Band minimum with Raman-type spin–orbit coupling, in a square lattice with plane group p4gm

A spin-½ particle in the infinite plane has H = p² + 0.8 p₁σy + 0.3 σz + V, where p₁ and p₂ are the components of −i∇ along ∇x and across it (on the side of ∇y), and

V = C₁ + 1.5 C₂ + 0.8 C₃
C₁ = cos 2x + cos 2y
C₂ = sin 2x sin y − sin x sin 2y
C₃ = sin 3x sin 2y − sin 2x sin 3y

Lengths are in units of a/2π and energies of (2πħ/a)²/2m, for a square of side a. Reciprocal vectors G = (h, j) have integer entries, and |G|² = h² + j². Bound its least energy E₁ over all Bloch vectors.

Bounds are rounded outwards (lower ones down, upper ones up), and squared distances are rounded up. Percentages come from the printed numbers.

Term by term V ≥ −(1×2 + 1.5×2 + 0.8×2) = −6.6, and subdividing the cell proves V ≥ v = −3.87. First bound E₀, the least energy of p² + V, whose eigenfunction is positive and so fully symmetric.

function | t = p² | mean square
f₁ = 1 | 0 | 1
f₂ = cos 2x + cos 2y | 4 | 1
f₃ = sin 2x sin y − sin x sin 2y | 5 | 1/2
f₄ = cos 2x cos 2y | 8 | 1/4
f₅ = sin 3x sin 2y − sin 2x sin 3y | 13 | 1/2
f₆ = cos 4x + cos 4y | 16 | 1
f₇ = sin 4x sin y − sin x sin 4y | 17 | 1/2
f₈ = sin 4x sin 3y − sin 3x sin 4y | 25 | 1/2
f₉ = sin 5x sin 2y − sin 2x sin 5y | 29 | 1/2

C₁f₁ = f₂
C₂f₁ = f₃
C₃f₁ = f₅
Vf₁ = f₂ + 1.5 f₃ + 0.8 f₅
C₁f₂ = f₁ + 2 f₄ + (1/2) f₆
C₂f₂ = −(1/2) f₃ − (1/2) f₅ + (1/2) f₇
C₃f₂ = −(1/2) f₃ − (1/2) f₈ + (1/2) f₉
Vf₂ = f₁ − 1.15 f₃ + 2 f₄ − 0.75 f₅ + 0.5 f₆ + 0.75 f₇ − 0.4 f₈ + 0.4 f₉

Orthogonal to f₁ and f₂, p² + V ≥ t + v ≥ 2 − 3.87 = −1.87. So E = −1.871 is a lower bound if the Schur complement of p² + V − E on f₁ and f₂ is nonnegative. Each other function lowers that by at most the product of its couplings over t + v − E, which leaves [[a, b], [b, c]], with
a = 1.871 − 1.125/3.001 − 0.32/11.001 ≥ 1.467
c = 5.871 − 0.66125/3.001 − 1/6.001 − 0.28125/11.001 − 0.25/14.001 − 0.28125/15.001 − 0.08/23.001 − 0.08/27.001 ≥ 5.4154
|b| = |1 + 0.8625/3.001 + 0.3/11.001| ≤ 1.3147
As a > 0 and ac ≥ b², E₀ ≥ −1.871. From above, f₁ + u f₂ has energy (2 u + 4 u²)/(1 + u²), and u = −0.24 gives E₀ ≤ −0.236. More functions give −0.5991 ≤ E₀ ≤ −0.5990.

Without V the least energy is min [p² − √(0.64 p² + 0.09)] = −0.300625, so E₁ ≥ −4.171. Multiplying the minimizing spinor plane wave by that eigenfunction gives E₁ ≤ E₀ − 0.300625 ≤ −0.899. Completing squares, H = (p₁ + 0.4σy)² + p₂² − 0.16 + 0.3σz + V. A gauge field, even a matrix one, can't bring the kinetic energy below that of the spinor's modulus, so this diamagnetic inequality gives E₁ ≥ E₀ − 0.16 − 0.3 ≥ −1.060. Or give a share s of p² to the spin terms and the rest to V, and add the two parts' least energies. These rows include the best of s = 0.1, 0.2, …, 0.9:

s | spin part ≥ | lattice part ≥ | E₁ ≥
0.1 | −1.615 | −0.671 | −2.286
0.3 | −0.576 | −0.866 | −1.442
0.5 | −0.391 | −1.175 | −1.566

V's symmetries that keep the two axes, with the spin turned to match and time reversed for each reflection, leave 1/4 of the zone, a quadrilateral with corners Γ = (0, 0), X = (1/2, 0), X′ = (0, 1/2) and M = (1/2, 1/2). Keep 218 spinor waves, and use H ≥ p² − 0.8 |p| − 4.17 on the rest, with |p| ≥ |G| − max |k|, in a Schur complement at energy 0.5, to get a lower matrix. Cut the domain into cells, and let μ be the lower matrix's least eigenvalue at k, which is at most the lowest band there. For any point c, μ − |k − c|² is concave in k, so its least value at the corners bounds the whole cell. With rounded entries, eight triangles give E₁ ≥ −0.957:

corners | μ there | c | squared distance to c | least difference
Γ, (0, 1/4), (1/4, 1/4) | −0.942, −0.900, −0.892 | (0.07, 0.07) | 0.010, 0.038, 0.065 | −0.957
Γ, (1/8, 0), (1/8, 1/8) | −0.942, −0.941, −0.930 | (0.06, 0.02) | 0.004, 0.005, 0.016 | −0.946
(0, 1/4), X′, (1/4, 1/4) | −0.900, −0.782, −0.892 | (0.11, 0.25) | 0.013, 0.075, 0.020 | −0.913
(1/8, 0), (1/4, 0), (1/8, 1/8) | −0.941, −0.935, −0.930 | (0.16, 0.02) | 0.002, 0.009, 0.013 | −0.944
(1/8, 1/8), (1/4, 0), (1/4, 1/4) | −0.930, −0.935, −0.892 | (0.2, 0.05) | 0.012, 0.005, 0.043 | −0.942
(1/4, 0), X, (1/4, 1/4) | −0.935, −0.895, −0.892 | (0.29, 0.04) | 0.004, 0.046, 0.046 | −0.941
(1/4, 1/4), X′, M | −0.892, −0.782, −0.746 | (0.24, 0.26) | 0.001, 0.116, 0.126 | −0.898
(1/4, 1/4), X, M | −0.892, −0.895, −0.746 | (0.38, 0.12) | 0.034, 0.029, 0.159 | −0.926

Ritz's value at Γ gives E₁ ≤ −0.941702. The slack is the distance to the best upper bound, as a share of E₀ − E₁ ≈ 0.343. Now bisect the worst cell repeatedly, each half keeping its parent's bound if that is better. Here the corner values and distances aren't rounded.

method | E₁ ≥ | slack | time
diamagnetic | −1.060 | 34% | –
sharing, s = 0.3 | −1.442 | 146% | –
two triangles | −0.994 | 15% | 61 ms
eight triangles | −0.953 | 3.3% | 0.4 s
30 triangles | −0.941791 | 0.026% | 1.5 s

So −0.941791 ≤ E₁ ≤ −0.941702. The spin terms gain between 1.13 and 1.15 times what they do without V. At other couplings:

spin–orbit terms times | E₀ − E₁ | without V | a near-best k
0.5 | [0.309, 0.310] | 0.300 | (0, 0)
1 | [0.342, 0.343] | 0.301 | (0, 0)
1.5 | [0.466, 0.467] | 0.423 | (0.45, 0)